The total spin of the ground state of a Heisenberg magnet on a graph of six sites and nine bonds

Site i has spin sᵢ and spin vector Sᵢ (ħ = 1). How large can the total spin of a ground state be, and how much does a larger spin cost?
  (a) H = 2S₁·S₂ + 2S₁·S₃ + S₂·S₄ + 2S₃·S₄ + 2S₃·S₅ + 2S₃·S₆ + 4S₄·S₅ + 4S₄·S₆ + 2S₅·S₆, with spin 1/2 on sites 1 and 2; 5/2 on sites 3, 4, 5 and 6
  (b) H = S₁·S₂ − S₁·S₃ − S₂·S₄ + 3S₃·S₄ + 3S₃·S₅ + 3S₃·S₆ + 3S₄·S₅ + 3S₄·S₆ + S₅·S₆, with all spins 1/2
  (c) H = 2S₁·S₂ + 2S₁·S₃ − S₂·S₄ + 2S₃·S₄ + 2S₃·S₅ + 2S₃·S₆ + 2S₄·S₅ + 2S₄·S₆ + 3S₅·S₆, with all spins 1/2

Bounds are rounded outwards (lower ones down, upper ones up). Percentages come from the rounded numbers as printed.

(a) First take the state with
  S₁ + S₅ + S₆ (spin 11/2) and S₃ + S₄ (spin 5) coupled to spin 1/2 up, with scalar product −65/2 and ⟨S₁ᶻ⟩ = 13/66, ⟨S₃ᶻ⟩ = ⟨S₄ᶻ⟩ = −5/6, ⟨S₅ᶻ⟩ = ⟨S₆ᶻ⟩ = 65/66
  S₂ᶻ = 1/2
In a group of sites at its largest spin p, Sᵢ acts as sᵢ/p times the group's spin, and an inner bond gives sᵢsⱼ. The moments follow from a rule: if spins p and q are coupled to total spin S with Sᶻ = S, the first has the mean z component [S(S+1) + p(p+1) − q(q+1)]/(2S + 2). A bond between separate factors of the state gives ⟨Sᵢᶻ⟩⟨Sⱼᶻ⟩. This gives ⟨H⟩ = 2·(13/66)·(1/2) + 2·(−65/44) + (1/2)·(−5/6) + 2·(25/4) + 2·(−325/44) + 2·(−325/44) + 4·(−325/44) + 4·(−325/44) + 2·(25/4) = −8819/132 ≤ −66.8106.

If the spins of two groups of sites add up to p ≥ q, the scalar product of their spin vectors is at least −q(p + 1). Over all pairs of a group with total spin S, Σ Sᵢ·Sⱼ = [S(S+1) − Σ sᵢ(sᵢ+1)]/2. Two groups of sites whose spins add up to p and q have, at total spin S, a scalar product of at least [S(S+1) − p(p+1) − q(q+1)]/2. When a block's field μ equals one of its allowed values of S, S(S+1)/2 − μS is least there. A multiplet of spin 3 or more has a member with Σᵢ Sᵢᶻ ≥ 3. On it, write H as the sum of the left sides in
  2(−S₁ᶻ) ≥ −1
  2(−S₂ᶻ) ≥ −1
  2[S₁·S₂ − (S₁ + S₂)ᶻ] ≥ 2[(2 − 2·(3/4))/2 − 1] = −3/2
  2S₁·S₃ ≥ −2·(1/2)·(7/2) = −7/2
  S₄·(S₅ + S₆) ≥ −(5/2)·6 = −15
  S₄·(S₂ + S₅ + S₆) ≥ −(5/2)·(13/2) = −65/4
  2[S₃·S₄ + S₃·S₅ + S₃·S₆ + S₄·S₅ + S₄·S₆ + S₅·S₆ − 2(S₃ + S₄ + S₅ + S₆)ᶻ] ≥ 2[(6 − 4·(35/4))/2 − 4] = −37
  4Σᵢ Sᵢᶻ ≥ 12
The shared terms add up: −2 − 2 + 4 = 0 for S₁ᶻ, S₂ᶻ; 1 + 1 + 2 = 4 for S₄·S₅, S₄·S₆; −2·2 + 4 = 0 for S₃ᶻ, S₄ᶻ, S₅ᶻ, S₆ᶻ. So its energy is at least −253/4 = −63.25.

Every ground state therefore has spin at most 2, and reaching spin 3 costs at least −253/4 + 8819/132 = 235/66 ≥ 3.5606. Numerically (uncertified) the two energies are −67.928 and −59.919, so that is 44% of the true cost.

(b) First take the state with
  S₅ + S₆ (spin 1) and S₃ + S₄ (spin 1) coupled to spin 0, with scalar product −2
  the singlet S₁·S₂ = −3/4
This gives ⟨H⟩ = −3/4 + 3·(1/4) + 3·(−1/2) + 3·(−1/2) + 3·(−1/2) + 3·(−1/2) + 1/4 = −23/4 = −5.75.

A multiplet of spin 1 or more has a member with Σᵢ Sᵢᶻ ≥ 1. On it, write H as the sum of the left sides in
  −S₁·S₃ ≥ −1/4
  −S₂·S₄ ≥ −1/4
  S₁·S₂ − (S₁ + S₂)ᶻ ≥ (2 − 2·(3/4))/2 − 1 = −3/4
  (S₃ + S₄)·(S₅ + S₆) ≥ −1·2 = −2
  S₃·S₄ + S₃·S₅ + S₄·S₅ ≥ (3/4 − 3·(3/4))/2 = −3/4
  S₃·S₄ + S₃·S₅ + S₃·S₆ + S₄·S₅ + S₄·S₆ + S₅·S₆ − (S₃ + S₄ + S₅ + S₆)ᶻ ≥ (2 − 4·(3/4))/2 − 1 = −3/2
  S₃·S₄ + S₃·S₆ + S₄·S₆ ≥ −3/4
  Σᵢ Sᵢᶻ ≥ 1
Here −1 + 1 = 0 for S₁ᶻ, S₂ᶻ, S₃ᶻ, S₄ᶻ, S₅ᶻ, S₆ᶻ; 1 + 1 + 1 = 3 for S₃·S₅, S₃·S₆, S₄·S₅, S₄·S₆, S₃·S₄. So its energy is at least −21/4 = −5.25.

Every ground state therefore has spin 0, and reaching spin 1 costs at least −21/4 + 23/4 = 1/2 = 0.5. Numerically the two energies are −5.812 and −4.870, so that is 53% of the true cost.

(c) First take 5a + b, where a = (1,2)(3,4)(5,6), b = (1,3)(2,4)(5,6) are products of singlets (↑↓ − ↓↑)/√2. Between two of them, Sᵢ·Sⱼ is −3/4 or 3/4 times the overlap if their bonds link i to j in an odd or even number of steps, and otherwise 0. So
  ⟨a|H|a⟩ = (3/4)(−2 − 2 − 3) = −21/4
  ⟨a|b⟩ = 1/2, ⟨a|H|b⟩ = (3/8)(−2 − 2 + 1 − 2 − 3) = −3
  ⟨b|H|b⟩ = (3/4)(−2 + 1 − 3) = −3
and ⟨H⟩ = [25·(−21/4) + 10·(−3) − 3]/[25 + 10·(1/2) + 1] = −657/124 ≤ −5.2983.

A multiplet of spin 1 or more has a member with Σᵢ Sᵢᶻ ≥ 1. On it, write H as the sum of the left sides in
  −S₂·S₄ ≥ −1/4
  S₁·S₂ − (S₁ + S₂)ᶻ ≥ −3/4
  S₁·(S₂ + S₃) ≥ −(1/2)·2 = −1
  S₃·(S₁ + S₄) ≥ −1
  S₃·S₄ + S₃·S₅ + S₃·S₆ + S₄·S₅ + S₄·S₆ + S₅·S₆ − (S₃ + S₄ + S₅ + S₆)ᶻ ≥ −3/2
  S₃·S₅ + S₃·S₆ + S₅·S₆ ≥ −3/4
  S₄·S₅ + S₄·S₆ + S₅·S₆ ≥ −3/4
  Σᵢ Sᵢᶻ ≥ 1
Here 1 + 1 = 2 for S₁·S₂, S₁·S₃, S₃·S₄, S₃·S₅, S₃·S₆, S₄·S₅, S₄·S₆; −1 + 1 = 0 for S₁ᶻ, S₂ᶻ, S₃ᶻ, S₄ᶻ, S₅ᶻ, S₆ᶻ; 1 + 1 + 1 = 3 for S₅·S₆. So its energy is at least −5.

Every ground state therefore has spin 0, and reaching spin 1 costs at least −5 + 657/124 = 37/124 ≥ 0.2983. Numerically the two energies are −5.303 and −4.303, so that is 30% of the true cost.